Ground-state energy in the plane of matter with the image-screened repulsion 1/r − 1/√(r² + 0.25)

Identical classical particles lie in the plane at mean density 1, with the pair energy v(r) = 1/r − 1/√(r² + 0.25). Bound e₀, the infimum of the energy per particle e over all periodic configurations, with any cell and any number of particles in it.

Bounds are rounded outwards (lower ones down, upper ones up). Gaps come from the printed bounds.

The potential is a mixture of Gaussians, v = ∫ exp(−τr²) dμ with dμ = (1 − exp(−0.25τ)) dτ/√(πτ). Each is positive and has a positive transform, so it contributes at least the larger of 0 and [(π/τ) − 1]/2. So split v at τ = π into the narrow part s and the wide part w, with ŵ(k) = ∫₀^π (π/τ) exp(−π²k²/τ) dμ. Poisson summation gives
e = b + ½ Σ n s(r) + ½ Σ m ŵ(k),
where n is the mean number of partners at distance r, m ≥ 0 is the Bragg intensity at |k| > 0 (1 for each reciprocal vector of a lattice), and transforms use exp(−2πik·x). Both sums are nonnegative, as in Onsager's argument, so e₀ ≥ b = [ŵ(0) − w(0)]/2 ≈ (1.393447 − 0.420183)/2, which rounds down to 0.486632.

Crystals, with both sums taken over all shells and their tails bounded:
crystal | first two r (n) | ½ Σ n s | first two k (m) | ½ Σ m ŵ | e, at most
triangular | 1.075 (6), 1.861 (6) | 0.01222 | 1.075 (6), 1.861 (6) | 0.00936 | 0.50822
square | 1 (4), 1.414 (4) | 0.01564 | 1 (4), 1.414 (4) | 0.01164 | 0.51392
kagome | 0.931 (4), 1.612 (4) | 0.026978 | 0.62 (0.67), 1.075 (0.67) | 0.029108 | 0.54272
honeycomb | 0.877 (3), 1.52 (6) | 0.030916 | 0.76 (1.5), 1.316 (6) | 0.025335 | 0.54289
Carried to more digits, the first has e ≤ 0.508212759555.

The sums can't both be small. For any radial Schwartz function g, Σ n g(r) − Σ m ĝ(k) = ĝ(0) − g(0), so g ≤ s and ĝ ≥ −ŵ give Cohn and Kumar's bound e₀ ≥ b + [ĝ(0) − g(0)]/2. One shell, the same in r and k, satisfies this identity for every cubic in x = πr² times e⁻ˣ if 2x² − 9x + 6 = 0 and n = m = eˣ/(2x − 1). The larger root is x = 3.686, so r = 1.0832 and n = 6.260. A cubic can thus gain at most (6.260/2)(0.003780 + 0.002903), which rounds up to 0.0210. With x = πr² and y = πk², the transform takes x, x², x³ times e⁻ˣ to 1 − y, 2 − 4y + y², 6 − 18y + 9y² − y³ times e⁻ʸ. So
g = (0.00585 + 0.0234x + 0.0306x² − 0.00713x³) e⁻ˣ has
ĝ = (0.04767 − 0.01746y − 0.03357y² + 0.00713y³) e⁻ʸ.
Interval arithmetic proves both inequalities for this pair, which gains 0.02091: e₀ ≥ 0.50754.

Optimized polynomials, verified in the same way. Gaps are relative to the upper bound. The shells (uncertified) are the first with a weight over 0.001 in the relaxed optimum, the cheapest n, m ≥ 0 that obey Poisson's formula to that degree. No configuration need have them.
degree | r (n) | k (m) | lower bound | gap | seconds
3 | 1.083 (6.26) | 1.083 (6.26) | 0.507552 | 0.13% | 0.2
7 | 1.075 (6.03), 1.92 (9.31) | 1.075 (6.03), 1.92 (9.31) | 0.5081472 | 0.013% | 0.3
11 | 1.075 (6.01), 1.884 (7.32) | 1.075 (6.01), 1.884 (7.32) | 0.5081930 | 0.0039% | 0.4
19 | 1.075 (6), 1.861 (6) | 1.075 (6), 1.861 (6) | 0.508212717 | 8.4×10⁻⁶% | 0.6
31 | 1.075 (6), 1.861 (6) | 1.075 (6), 1.861 (6) | 0.508212759460 | 1.9×10⁻⁸% | 1.2
So 0.508212759460 ≤ e₀ ≤ 0.508212759555.

With the g of degree 31, Σ n (s − g) is at most twice the gap of 9.5×10⁻¹¹ in any configuration at least as good as the best crystal here. For r ≤ 0.85, s − g ≥ 0.011, so a particle averages at most 1.8×10⁻⁸ partners there, where an ideal gas has 2.3. For r ≤ 0.95, s − g ≥ 0.0021, so a particle averages at most 9.1×10⁻⁸ partners there, where an ideal gas has 2.8. For 1.25 ≤ r ≤ 1.55, s − g ≥ 0.00037, so a particle averages at most 5.2×10⁻⁷ partners there, where an ideal gas has 2.6.